A one-dimensional cluster A₂BC with contact forces

The real line holds two bosons A of mass 3, one particle B of mass 5 and a fixed centre C. H = Σpᵢ²/2mᵢ + Σgᵢⱼδ(xᵢ − xⱼ) over six pairs (ħ = 1), where g(AA) = −2, g(AB) = −3, g(AC) = −3 and g(BC) = −1. Is A₂BC stable, and where is the bottom E of its spectrum?

Decimal bounds, including those on the margin of stability, are rounded outwards (lower ones down, upper ones up). Percentages come from the printed bounds.

A pair of reduced mass μ has the cusp exp(−κ|x|), with κ = −μg: κ(AA) = 2 × 3/2 = 3, κ(AB) = 3 × 15/8 = 45/8, κ(AC) = 3 × 3 = 9 and κ(BC) = 1 × 5 = 5. So A₂ is bound at −½ × 3 × 2 = −3, AB is bound at −½ × 45/8 × 3 = −135/16, AC is bound at −½ × 9 × 3 = −27/2 and BC is bound at −½ × 5 × 1 = −5/2.

Share each particle's kinetic energy equally among its attractive pairs (three for A, three for B), which then have reduced masses μ(AA) = 9/2, μ(AB) = 45/8, μ(AC) = 9 and μ(BC) = 15. That gives E ≥ −Σμg²/2 = −1185/8 = −148.1250.

Barta: E is at least the least Hψ/ψ of any positive ψ. The product ψ of the six cusps cancels every δ, and decays in each gap at the rate a = Σκ of the pairs spanning it. With vᵢ = −∂ᵢ ln ψ/mᵢ, the six orderings up to reflection have
ordering | a | v | Hψ/ψ = −Σ½mv² | probability, rounded to sum to 1
AABC | 141/8, 117/4, 23 | −47/8, −31/8, 5/4, 0 | −6627/128 − 2883/128 − 125/32 = −5005/64 | 0.1159
AACB | 141/8, 117/4, 65/4 | −47/8, −31/8, 0, 13/4 | −6627/128 − 2883/128 − 845/32 = −6445/64 | 0.1641
ABAC | 141/8, 181/8, 23 | −47/8, −1, −1/8, 0 | −6627/128 − 5/2 − 3/128 = −3475/64 | 0.1499
ABCA | 141/8, 181/8, 141/8 | −47/8, −1, 0, 47/8 | −6627/128 − 5/2 − 6627/128 = −6787/64 | 0.1955
ACAB | 141/8, 181/8, 65/4 | −47/8, 0, 17/8, 13/4 | −6627/128 − 867/128 − 845/32 = −5437/64 | 0.2121
BAAC | 65/4, 181/8, 23 | −13/4, −17/8, −1/8, 0 | −845/32 − 867/128 − 3/128 = −2125/64 | 0.1625
The least value, in ABCA, proves E ≥ −6787/64 ≥ −106.0469. The probabilities go as 1/Πa, and averaging with their unrounded values gives E ≤ −77.8746.

The v need not be a gradient. Squaring ∂ᵢ + mᵢvᵢ proves E ≥ −max Σ½mv² whenever the separation speeds of two neighbours, before and after their exchange, add up to at least −2g: 4 for AA, 6 for AB, 6 for AC and 2 for BC. The centre C keeps v = 0. The optimum rounds to this, with v reversed and negated in mirror images.
ordering | v | Σ½mv²
AABC | −6.11, −4.11, 0.69, 0 | 82.52655
AACB | −5.52, −3.52, 0, 2.69 | 82.38145
ABAC | −6.58, −2.44, −1.24, 0 | 82.135
ABCA | −5.53, −1, 0, 4.76 | 82.35775
ACAB | −4.78, 0, 2.48, 3.95 | 82.50445
BAAC | −5.08, −3.22, −1.22, 0 | 82.3012
In ABCA, for instance, AB has 4.53 + 1.47 = 6 with BACA, BC has 1 + 1 = 2 with ACBA and CA has 4.76 + 1.24 = 6 with ABAC. Hence E ≥ −82.52655.

For an upper bound, let the rate in a gap depend freely on the two groups that it separates: a = 16.5 for A–ABC, 17.8 for B–A₂C, 28.1 for C–A₂B, 28.4 for A₂–BC and 25.1 for AB–AC.
ordering | probability, rounded to sum to 1 | v | Σ½mv² | contacts Σga
AABC | 0.1180 | −5.5, −119/30, 0.06, 0 | 68.99 | −33 − 85.2 − 28.1 = −146.3
AACB | 0.1863 | −5.5, −119/30, 0, 3.56 | 100.7 | −33 − 85.2 − 17.8 = −136
ABAC | 0.1336 | −5.5, −1.72, −1, 0 | 54.27 | −49.5 − 75.3 − 84.3 = −209.1
ABCA | 0.2275 | −5.5, −1.72, 0, 5.5 | 98.15 | −49.5 − 25.1 − 49.5 = −124.1
ACAB | 0.2108 | −5.5, 0, 73/30, 3.56 | 85.94 | −49.5 − 75.3 − 53.4 = −178.2
BAAC | 0.1238 | −3.56, −73/30, −1, 0 | 42.07 | −53.4 − 50.2 − 84.3 = −187.9
The unrounded entries give E ≤ −79.7972, and sums of 3, 8 and 24 such functions, with identical particles told apart and then symmetrized, give −80.1564, −80.7681 and −80.9442 (1.1 s).

Against E ≤ −80.9442, relative gaps are 83% for shared kinetic energy, 31% for Barta and 1.8% for the unrounded v, whose bound is −82.3859 (20 ms). Uncertified, the optimum's multipliers (and the trial state) give probability 0.262 (0.239) to ABCA, 0.221 (0.220) to ACAB and 0.221 (0.205) to AACB, the trial state's three likeliest orderings, while ⟨δ⟩ is 8.53 (8.32) for AA, 9.78 (9.55) for AB, 12.90 (12.66) for AC and 11.62 (12.17) for BC.

The same bound on the fragments gives thresholds of at least −38.2654 for B + A₂C, at least −33.5232 for A + ABC, at least −25.6529 for C + A₂B, −351/16 for AB + AC and −11/2 for A₂ + BC. So A₂BC is stable, by at least 42.6788, or about 53% of |E|.